A sum of squares for spinless fermions on a triangle with three tails

The c are fermion operators, and n = c†c. There are N particles. Enclose the lowest eigenvalue E₀ of
  (a) H = n₁n₂ + n₁n₃ − n₁n₄ + n₂n₃ − n₂n₅ − n₃n₆ − (2c†₁c₂ + 2c†₁c₃ + c†₁c₄ + 2c†₂c₃ + c†₂c₅ + c†₃c₆ + h.c.); N = 3
  (b) H = −n₁n₂ − n₁n₃ − n₁n₄ − n₂n₃ − n₂n₅ − n₃n₆ − (c†₁c₂ + c†₁c₃ + c†₁c₄ + c†₂c₃ + c†₂c₅ + c†₃c₆ + h.c.); N = 4

Bounds are rounded outwards (lower ones down, upper ones up). Unless stated otherwise, percentages come from the rounded numbers as printed.

(a) The aim is to write the energy as a constant plus squares A†A, whose means cannot be negative. H is unchanged by complex conjugation and the site permutations (1 2 3)(4 5 6) and (1 2)(4 5). Average the ground state over the group that these generate, and write ≃ between operators that then have equal means. Then H ≃ −12c†₁c₂ − 6c†₁c₄ + 3n₁n₂ − 3n₁n₄. Take
  A₁ = 2n₂c₃ + n₂c₅
    A₁†A₁ = 4n₂n₃ + n₂n₅ + (2n₂c†₃c₅ + h.c.) ≃ 4n₁n₂ + n₁n₄ + 4n₁c†₂c₄
  A₂ = 2c†₁ + 2c†₂ + 2c†₃ + c†₄ + n₄c†₁
    A₂†A₂ = 13 − 4n₁ − 4n₂ − 4n₃ + 4n₄ − 5n₁n₄ − (4c†₁c₂ + 4c†₁c₃ + 3c†₁c₄ + 4c†₂c₃ + 2c†₂c₄ + 2c†₃c₄ + 2n₄c†₁c₂ + 2n₄c†₁c₃ + h.c.) ≃ 13 − 12n₁ + 4n₄ − 24c†₁c₂ − 6c†₁c₄ − 8c†₁c₅ − 5n₁n₄ − 8n₄c†₁c₂
  A₃ = 9n₁ − 3c†₁c₂ − 3c†₁c₃ − 4c†₁c₄ − 2n₁n₄
    A₃†A₃ = 81n₁ + 9n₂ + 9n₃ + 16n₄ − 9n₁n₂ − 9n₁n₃ − 48n₁n₄ − (27c†₁c₂ + 27c†₁c₃ + 36c†₁c₄ − 9c†₂c₃ − 12c†₂c₄ − 12c†₃c₄ + 9n₁c†₂c₃ + 12n₁c†₂c₄ + 12n₁c†₃c₄ − 6n₄c†₁c₂ − 6n₄c†₁c₃ + h.c.) ≃ 99n₁ + 16n₄ − 90c†₁c₂ − 72c†₁c₄ + 48c†₁c₅ − 18n₁n₂ − 48n₁n₄ − 18n₁c†₂c₃ − 48n₁c†₂c₄ + 24n₄c†₁c₂
  A₄ = 3c†₁c†₂ + 3c†₁c†₃ + 2c†₁c†₄ (a Q condition, as squares of pairs c†c† are called)
    A₄†A₄ = 22 − 22n₁ − 9n₂ − 9n₃ − 4n₄ + 9n₁n₂ + 9n₁n₃ + 4n₁n₄ − (9c†₂c₃ + 6c†₂c₄ + 6c†₃c₄ − 9n₁c†₂c₃ − 6n₁c†₂c₄ − 6n₁c†₃c₄ + h.c.) ≃ 22 − 40n₁ − 4n₄ − 18c†₁c₂ − 24c†₁c₅ + 18n₁n₂ + 4n₁n₄ + 18n₁c†₂c₃ + 24n₁c†₂c₄
  (Σn − 3) ≃ −3 + 3n₁ + 3n₄, whose mean is 0
Let W = 6A₁†A₁ + 3A₂†A₂ + A₃†A₃ + A₄†A₄ − 8(Σn − 3), and compare it with the energy term by term:
operator | coefficient in W | in 15H
c†₁c₂ | 3·(−24) − 90 − 18 = −180 | −180
c†₁c₄ | 3·(−6) − 72 = −90 | −90
n₁n₂ | 6·4 − 18 + 18 = 24 | 45
n₁n₄ | 6 + 3·(−5) − 48 + 4 = −53 | −45
n₁c†₂c₄ | 6·4 − 48 + 24 = 0 | 0
n₁ | 3·(−12) + 99 − 40 − 8·3 = −1 | 0
n₄ | 3·4 + 16 − 4 − 8·3 = 0 | 0
c†₁c₅ | 3·(−8) + 48 − 24 = 0 | 0
n₄c†₁c₂ | 3·(−8) + 24 = 0 | 0
n₁c†₂c₃ | −18 + 18 = 0 | 0
1 | 3·13 + 22 − 8·(−3) = 85 | 0
So 15H ≃ W − 85 + n₁ + 21n₁n₂ + 8n₁n₄. As ⟨W⟩ ≥ 0 and products of n's have means in [0, 1] and the other terms in [−½, ½], E₀ ≥ −17/3 ≥ −5.6667.

For an upper bound, fill the orthogonal orbitals (1, 1, 2, −1, −1, 3), (2, 1, 1, 3, −1, −1) and (1, 2, 1, −1, 3, −1). Then γᵢⱼ = ⟨c†ᵢcⱼ⟩ is the sum of vᵢvⱼ/|v|² over the orbitals v, so γ₁₁ = γ₂₂ = γ₃₃ = 6/17, γ₄₄ = γ₅₅ = γ₆₆ = 11/17, γ₁₂ = γ₁₃ = γ₂₃ = 5/17, γ₁₄ = γ₂₅ = γ₃₆ = 4/17. By Wick's theorem, ⟨nᵢnⱼ⟩ = γᵢᵢγⱼⱼ − γᵢⱼ², so ⟨n₁n₂⟩ = ⟨n₁n₃⟩ = ⟨n₂n₃⟩ = 11/289, ⟨n₁n₄⟩ = ⟨n₂n₅⟩ = ⟨n₃n₆⟩ = 50/289. This gives −12·(5/17) − 6·(4/17) = −84/17 from the hopping and 3·(11/289) − 3·(50/289) = −117/289 from the interaction. So ⟨H⟩ = −1545/289 ≤ −5.3460.

Hence −5.6667 ≤ E₀ ≤ −5.3460, a gap of 6.5% of the energy that the trial state gains by hopping (4.941). Numerically (uncertified) E₀ ≈ −5.3822, so the lower bound has 89% of the slack. Of the unrounded lower bound's slack in the ground state, in shares rounded to add up, the squares in turn hold 8%, 16%, 8%, 1%, and the leftover terms 67%.

(b) Average as before. Then H ≃ −6c†₁c₂ − 6c†₁c₄ − 3n₁n₂ − 3n₁n₄. Take
  A₁ = 7c₁ − 7c₂ − 4c₄ + 2c₅ − c₆ + 5n₁c₂ − 3n₂c₁ + n₂c₅ − 2n₃c₁
    A₁†A₁ = 49n₁ + 49n₂ + 16n₄ + 4n₅ + n₆ − 78n₁n₂ − 24n₁n₃ + 5n₂n₅ + 12n₁n₂n₃ − (49c†₁c₂ + 28c†₁c₄ − 14c†₁c₅ + 7c†₁c₆ − 28c†₂c₄ + 14c†₂c₅ − 7c†₂c₆ + 8c†₄c₅ − 4c†₄c₆ + 2c†₅c₆ + 20n₁c†₂c₄ − 10n₁c†₂c₅ + 5n₁c†₂c₆ − 12n₂c†₁c₄ + 2n₂c†₁c₅ − 3n₂c†₁c₆ + 4n₂c†₄c₅ + n₂c†₅c₆ − 14n₃c†₁c₂ − 8n₃c†₁c₄ + 4n₃c†₁c₅ − 2n₃c†₁c₆ + 2n₂n₃c†₁c₅ + h.c.) ≃ 98n₁ + 21n₄ − 98c†₁c₂ − 84c†₁c₄ + 84c†₁c₅ − 12c†₄c₅ − 102n₁n₂ + 5n₁n₄ + 28n₁c†₂c₃ − 40n₁c†₂c₄ − 12n₁c†₂c₆ − 10n₁c†₄c₅ + 60n₂c†₁c₄ + 12n₁n₂n₃ − 4n₁n₂c†₃c₄
  A₂ = 2n₂c†₅ + 3n₅c†₂
    A₂†A₂ = 4n₂ + 9n₅ − 13n₂n₅ − (6c†₂c₅ + h.c.) ≃ 4n₁ + 9n₄ − 12c†₁c₄ − 13n₁n₄
  A₃ = 3c†₁ + 7c†₂ + 9c†₃ − c†₄ + 6c†₆ − n₁c†₂ + 3n₁c†₃ − n₁c†₄ + 2n₂c†₃
    A₃†A₃ = 176 + 44n₁ − 9n₂ − 81n₃ − n₄ − 36n₆ + 25n₁n₂ − 63n₁n₃ − 3n₁n₄ − 40n₂n₃ − 12n₁n₂n₃ − (18c†₁c₂ + 36c†₁c₃ − 6c†₁c₄ + 18c†₁c₆ + 77c†₂c₃ − 7c†₂c₄ + 42c†₂c₆ − 9c†₃c₄ + 54c†₃c₆ − 6c†₄c₆ + 7n₁c†₂c₃ − 5n₁c†₂c₄ − 6n₁c†₂c₆ − 15n₁c†₃c₄ + 18n₁c†₃c₆ − 6n₁c†₄c₆ + 6n₂c†₁c₃ − 2n₂c†₃c₄ + 12n₂c†₃c₆ − 2n₁n₂c†₃c₄ + h.c.) ≃ 176 − 46n₁ − 37n₄ − 262c†₁c₂ − 96c†₁c₄ − 88c†₁c₅ + 12c†₄c₅ − 78n₁n₂ − 3n₁n₄ − 26n₁c†₂c₃ + 40n₁c†₂c₄ + 16n₁c†₂c₆ + 12n₁c†₄c₅ − 60n₂c†₁c₄ − 12n₁n₂n₃ + 4n₁n₂c†₃c₄
  (Σn − 4) ≃ −4 + 3n₁ + 3n₄, whose mean is 0
Let W = A₁†A₁ + 14A₂†A₂ + A₃†A₃ − 36(Σn − 4):
operator | in W | in 60H
c†₁c₂ | −98 − 262 = −360 | −360
c†₁c₄ | −84 + 14·(−12) − 96 = −348 | −360
n₁n₂ | −102 − 78 = −180 | −180
n₁n₄ | 5 + 14·(−13) − 3 = −180 | −180
n₁ | 98 + 14·4 − 46 − 36·3 = 0 | 0
c†₁c₅ | 84 − 88 = −4 | 0
n₁c†₂c₄ | −40 + 40 = 0 | 0
n₁c†₂c₃ | 28 − 26 = 2 | 0
n₄ | 21 + 14·9 − 37 − 36·3 = 2 | 0
c†₄c₅ | −12 + 12 = 0 | 0
n₂c†₁c₄ | 60 − 60 = 0 | 0
n₁c†₄c₅ | −10 + 12 = 2 | 0
n₁c†₂c₆ | −12 + 16 = 4 | 0
n₁n₂n₃ | 12 − 12 = 0 | 0
n₁n₂c†₃c₄ | −4 + 4 = 0 | 0
1 | 176 − 36·(−4) = 320 | 0
So 60H ≃ W − 320 − 2n₄ − 12c†₁c₄ + 4c†₁c₅ − 2n₁c†₂c₃ − 4n₁c†₂c₆ − 2n₁c†₄c₅. Thus E₀ ≥ (−320 − 2 − 6 − 2 − 1 − 2 − 1)/60 = −167/30 ≥ −5.5667.

For an upper bound, take the state (unnormalized; a ket lists its sites' occupations, and its own creation operators stand in the order of those sites):
  3|111100⟩ + 3|111010⟩ + 3|111001⟩ − 2|110101⟩ − 2|110011⟩ + 2|101110⟩ − 2|101011⟩ + 2|100111⟩ + 2|011110⟩ + 2|011101⟩ + 2|010111⟩ + 2|001111⟩ on sites 1, 2, 3, 4, 5 and 6, with ⟨c†₁c₂⟩ = ⟨c†₁c₃⟩ = ⟨c†₂c₃⟩ = 8/63, ⟨c†₁c₄⟩ = ⟨c†₂c₅⟩ = ⟨c†₃c₆⟩ = 20/63, ⟨n₁n₂⟩ = ⟨n₁n₃⟩ = ⟨n₂n₃⟩ = 5/9, ⟨n₁n₄⟩ = ⟨n₂n₅⟩ = ⟨n₃n₆⟩ = 1/3
This gives −6·(8/63) − 6·(20/63) = −8/3 from the hopping and −3·(5/9) − 3·(1/3) = −8/3 from the interaction. So ⟨H⟩ = −16/3 ≤ −5.3333.

Hence −5.5667 ≤ E₀ ≤ −5.3333, a gap of 8.8% of the energy that the trial state gains by hopping (2.667). Numerically E₀ ≈ −5.3429, so the lower bound has 96% of the slack. The squares hold 30%, 4%, 4%, and the leftover terms 62%.